Three lower bounds compared for a three-term power-law potential on the half-line

A particle on the half-line x > 0, with ψ(0) = 0, has H = −d²/dx² + V with V = 2x² + 2x − 6/x (ħ²/2m = 1). E₀ is its lowest energy. Bound E₀ by a solvable potential, by a factorization and by Temple's inequality.

Bounds are rounded outwards (lower ones down, upper ones up), and energy variances are rounded up. Gaps, percentages and ratios of misses come from the rounded numbers as printed.

Writing ψ = xf(x) makes f a radial function in 3 dimensions, with ∇²f = f″ + 2f′/x and weight x².

The Coulomb potential V₀ = −13/(2x) has levels eₙ = −169/(16(n + 1)²). Since
  x(V − V₀ − 75/32) = 2x³ + 2x² − 75x/32 + 1/2 = (x − 3/8)²(2x + 7/2) + 1/128 ≥ 0
min–max gives E₀ ≥ −169/16 + 75/32 = −263/32.

For real W(x), integrating ‖f′ + Wf‖² by parts gives H = A†A + U, with A = d/dx + W and U = V + div W − W², where div W = W′ + 2W/x (it is enough to treat f that vanish near x = 0). As A†A ≥ 0, E₀ ≥ inf U, and a number lies under U if the difference can be written with no negative term. With W = bx + a, U = (2 − b²)x² + (2 − 2ab)x + 3b − a² + (2a − 6)/x, and inf U is largest near a = 3.00 and b = 0.587. For W = 3x/5 + 3,
  div W = 9/5 + 6/x and W² = 9x²/25 + 18x/5 + 9
  U = 41x²/25 − 8x/5 − 36/5
  U + 38/5 = 41x²/25 − 8x/5 + 2/5 = (8/5)(x − 1/2)² + x²/25 ≥ 0
so E₀ ≥ −38/5 = −7.6.

Let E₁ be the next level. The Coulomb potential V₀ = −10/x has levels eₙ = −25/(n + 1)². Since
  x(V − V₀ − 31/4) = 2x³ + 2x² − 31x/4 + 4 = 2x(x − 1)² + 6(x − 13/16)² + 5/128 ≥ 0
min–max gives E₁ ≥ −25/4 + 31/4 = 3/2. If E₁ ≥ ρ, then (H − E₀)(H − ρ) ≥ 0, so a state of mean energy η < ρ and variance σ² gives Temple's bounds η − σ²/(ρ − η) ≤ E₀ ≤ η.

For f = (1 + x)φ with φ = e^(−4x), (H + 7)f = (2x³ + 4x² − 7x + 1)φ. Averaging over the normalized φ², ⟨xⁿ⁺¹⟩/⟨xⁿ⟩ = (n + 3)/8, so ⟨x⟩ = 3/8, ⟨x²⟩ = 3/16, ⟨x³⟩ = 15/128, ⟨x⁴⟩ = 45/512, ⟨x⁵⟩ = 315/4096 and ⟨x⁶⟩ = 315/4096. Then
  ‖f‖² = ⟨x² + 2x + 1⟩ = 3/16 + 3/4 + 1 = 31/16
  (f, (H + 7)f) = ⟨2x⁴ + 6x³ − 3x² − 6x + 1⟩ = 45/256 + 45/64 − 9/16 − 9/4 + 1 = −239/256
  ‖(H + 7)f‖² = ⟨4x⁶ + 16x⁵ − 12x⁴ − 52x³ + 57x² − 14x + 1⟩ = 315/1024 + 315/256 − 135/128 − 195/32 + 171/16 − 21/4 + 1 = 847/1024
so η = −7 + (−239/256)/(31/16) = −3711/496 and σ² = (847/1024)/(31/16) − (239/496)² < 0.195. Thus E₀ ≥ −3711/496 − 0.195/(3/2 + 3711/496) > −7.5036.

So −7.5036 ≤ E₀ ≤ −7.4818, a gap of 0.20% of the kinetic energy (10.8). Numerically (uncertified) E₀ ≈ −7.48980. On the same scale the lower bounds −8.2188, −7.6000 and −7.5036 miss it by 6.8%, 1.0% and 0.13%, and the upper by 0.074%. Here Temple's inequality comes 0.1102/0.0138 ≈ 8.0 times closer than the factorization.